# A lower bound that keeps the on-site repulsion, by freezing one spin at a time: 4 electrons in 3 orbitals of Cr(CO)₅

Cr(CO)₅, square pyramidal at the metal. Bond lengths in Å: C8–O9 1.15. We keep 4 electrons in 3 atom-centred combinations of RHF/6-31G orbitals, and freeze the other 90. They are 1 = dyz(Cr), 2 = p(C8), 3 = p(O9). Only the Coulomb integrals (pp|qq) are kept, and the mean field of the others is included in h.

H = Σ h_pq E_pq + ½ Σ (pq|rs) (E_pq E_rs − δ_qr E_ps), where E_pq = a†_p↑ a_q↑ + a†_p↓ a_q↓. It is defined by these rounded integrals, in millihartree, with h_pq = h_qp and (pq|rs) = (qp|rs) = (rs|pq). Any others are zero.
h11 = −1345, h22 = −1320, h33 = −1580, h12 = 52, h13 = −13, h23 = −192
(11|11) = 575, (11|22) = 262, (11|33) = 167, (22|22) = 631, (22|33) = 375, (33|33) = 832

Proved bounds are rounded outwards, gaps and percentages come from the printed bounds, and a number after “at most” is rounded up. Means, estimates and other approximate numbers below are rounded one at a time, so a list of them can miss its exact total in the last digit, and one that shows as zero may just be small.

The aim is to bound the lowest energy E of 4 electrons from below, by an argument whose matrices have only one row for each orbital. Write n1 = E_11, T12 = E_12 + E_21 and so on, and |A|² = A†A.

## A trial state

For an upper bound use a Gutzwiller state ψ. Start from the determinant with these molecular orbitals, given as unnormalized combinations of orbitals 1 to 3:
two electrons in each of (0, 2, 5) and (10, −1, 0)
Expand it in occupations of the original orbitals, and multiply each term by g_p for every doubly occupied p, with g = (0.6, 0.9, 0.5).
Summing exactly over its 9 determinants gives, for the occupations and the main hops,
⟨n1⟩ ≈ 1.97, ⟨n2⟩ ≈ 0.64, ⟨n3⟩ ≈ 1.40, ⟨T12⟩ ≈ −0.43, ⟨T23⟩ ≈ 1.72
The one-electron part of H has the mean −6048.219 and the repulsion 1943.816, both rounded up, so E ≤ −4104.4.

## Dropping the fluctuations

Measure the charges from round values near their means, δn = n − (2, 0.6, 1.4), and let W = ½ Σ (pp|qq) δn_p δn_q, summed over all p and q. Then
H − W = −3175.94 − 91.5 n1 − 207.9 n2 − 272.2 n3 + 52 T12 − 13 T13 − 192 T23
Call the matrix of this one-electron operator F. Its eigenvalues, rounded down and checked exactly, are −436.4, −120.5 and −14.8. The Coulomb matrix (pp|qq) is positive definite, so dropping W and filling the lowest levels gives Onsager's bound, E ≥ −3175.94 − 2·436.4 − 2·120.5 = −4289.74.

That is about 185.3 below the upper bound, and ⟨W⟩ in ψ accounts for 120.0 of it, because hopping keeps the charges fluctuating:
⟨δn1²⟩ ≈ 0.03, ⟨δn2²⟩ ≈ 0.32, ⟨δn3²⟩ ≈ 0.31

## How much on-site repulsion can be kept

The next argument can handle on-site terms ½ u_p δn_p², so take as much of them out of W as leaves the rest a sum of squares. Then Σ u_p c_p² can't exceed Σ (pp|qq) c_p c_q for any charges c that add up to zero. The tightest limits from moving one charge between two orbitals, along with the tightest for each orbital, are
u1 + u2 ≤ 682, u2 + u3 ≤ 713
W is smallest on a pattern of charges near c = (−1, 2, −1), which gives the limit u1 + 4 u2 + u3 ≤ 1717.
Each unit of u_p gains about ½ ⟨δn_p²⟩, and the estimates here use unrounded values. Equal values can go up to about 286, for an estimated gain of 95. By this estimate, it is better to spend where the fluctuation is largest for its coefficient in these limits. Within the limits from every possible c, we maximize a weighted sum of the √(u_p + ū), where ū is the limit for equal values. We try weighting by the fluctuations, and then by how fast each u_p raises the next argument's bound, and keep the u with the higher bound. Tuning numerically gives
u = (520, 160, 548), with an estimated gain of 119.
The δn add up to zero, so eliminate δn3 from W′ = W − ½ Σ u_p δn_p² and complete the square in each of the others in turn. The weights are about 2.5 and 0.90, both positive, so W′ ≥ 0, and dropping it leaves a Hubbard model.

## Freezing one spin at a time

Let z_p = n_p − 1 and s_pσ = 2 a†_pσ a_pσ − 1, which is ±1. Then ½ u_p z_p² = Δ_p (1 + s_p↑ s_p↓), with Δ = u/4. Following Langer and Mattis, give half of this interaction to each spin. The up electrons then move in a potential ±Δ_p that the down electrons set:
K↑ = Σ M_pq (a†_p↑ a_q↑ − ½ δ_pq), with M_pq = f_pq + δ_pq Δ_p s_p↓,
and likewise for K↓. Off the diagonal, f = F. On it, f_pp = F_pp − u_p z̄_p − μ − v_p, where z̄ = z − δn is roughly the mean of z, and μ is a chemical potential, which is tuned, and usually puts zero between the filled and empty eigenvalues of f, or near a half-filled one. The terms v_p z_p are held back to cancel ones that the squares will produce, so v is adjusted to match those, both before and after the squares are rounded. Take
Δ = (130, 40, 137)
z̄ = (1, −0.4, 0.4)
μ = −164
v = (−118.5, 16.1, −74.4)
Then f has the diagonal (−329, 4, −253). The constant gains tr F + Σ Δ + ½ Σ u z̄² + μ Σ z, and becomes −3175.94 − 571.6 + 307 + 316.64 − 164 = −3287.9. So
H ≥ K↑ + K↓ − 3287.9 − 118.5 z1 + 16.1 z2 − 74.4 z3

For two vectors χ and φ, let C = Σ χ_p a_p↑ and B = Σ (Mφ)_p a_p↑. The s_p↓ commute with every a_q↑, so B†B + BB† is just |Mφ|², and the terms with six fermion operators cancel between these two squares:
|wC + B|² + |wC† − B†|² = w² |χ|² + |Mφ|² + w ([C†, B] + [B†, C])
If the χ and φ run over dual bases, the commutators add up to 4K↑. Since s² = 1, |Mφ|² = φ·Qφ + 2 Σ Δ_p φ_p (fφ)_p s_p↓, where Q = f² + Δ². So, dividing by 4w and adding the two spins,
K↑ + K↓ ≥ −Σ (w |χ|² + φ·Qφ/w)/2 − Σ r_p z_p, with r_p = Δ_p Σ φ_p (fφ)_p/w,
where the unlabelled sums run over the basis, and each member has its own w > 0. Call the first sum the cost. The lower triangle of Q, rounded, is
1: 128014
2: −14404, 41184
3: −2418, 47132, 119811

## Choosing the basis

The simplest choice makes χ = φ each orbital in turn, with w = √Q_pp. The cost is then about 358 + 203 + 346 = 907, which would give about −4195 if the terms in z still cancelled. That wastes the off-diagonal part of Q. Replacing the basis vector φ⁽ᵏ⁾ by φ⁽ᵏ⁾ − x φ⁽ʲ⁾, and χ⁽ʲ⁾ by χ⁽ʲ⁾ + x χ⁽ᵏ⁾, keeps the bases dual. To second order it is best at x = Q_jk/(w_j (w_j + w_k)), where it gains Q_jk²/(2 w_j w_k (w_j + w_k)). These are the pairs with a Q_jk that is not rounded to zero, or the twelve largest if there are more, worked out from the unrounded Q.

| j, k | x | estimated gain |
| --- | --- | --- |
| 1, 2 | −0.07 | 2.5 |
| 1, 3 | −0.01 | 0.0 |
| 2, 3 | 0.42 | 28.8 |

No basis can bring the cost below the trace of √Q, which is about 869. That is reached when Σ w χχᵀ = √Q, so take the χ from completing squares in √Q, which to first order gives the x above. We choose the basis before the last adjustment of v, and so with a Q slightly different from the one shown. The dual vectors φ form a triangular matrix. Round it to one decimal, move entries below its diagonal by 0.1 where that lowers the cost, and drop those that gain almost nothing. The χ are then the exact duals of the φ, and are shown rounded. Each w is near √(φ·Qφ/|χ|²), and each cost (w |χ|² + φ·Qφ/w)/2 is rounded up.

| φ | χ | φ·Qφ | w | cost |
| --- | --- | --- | --- | --- |
| (1, 0, 0) | (1, −0.1, −0.05) | 128014 | 355 | 360.1 |
| (0.1, 1, 0) | (0, 1, 0.5) | 39583 | 178 | 222.5 |
| (0, −0.5, 1) | (0, 0, 1) | 82975 | 288 | 288.1 |

They give r ≈ (−119.1, 15.5, −74.7). Since |z_p| ≤ 1, what is left of Σ (v_p − r_p) z_p is at least −1.5. Hence
E ≥ −3287.9 − 360.1 − 222.5 − 288.1 − 1.5 = −4160.1
which closes 70% of the gap between Onsager's bound and the upper bound.

## Where the slack is

The lower bound is at most 55.7 below the upper bound. Evaluating each nonnegative part in ψ shows where that slack lies.

| part | slack |
| --- | --- |
| W′, the repulsion that was dropped | 0.8 |
| the squares of the first row | 32.1 |
| the squares of the second row | 2.0 |
| the squares of the third row | 18.6 |
| rounding, and the leftover terms in z | 2.2 |

## Result

So −4160.1 ≤ E ≤ −4104.4 is proved for this Hamiltonian. The window is 55.7 millihartree wide. Diagonalizing in floating point gives E ≈ −4104.8, which isn't part of the proof.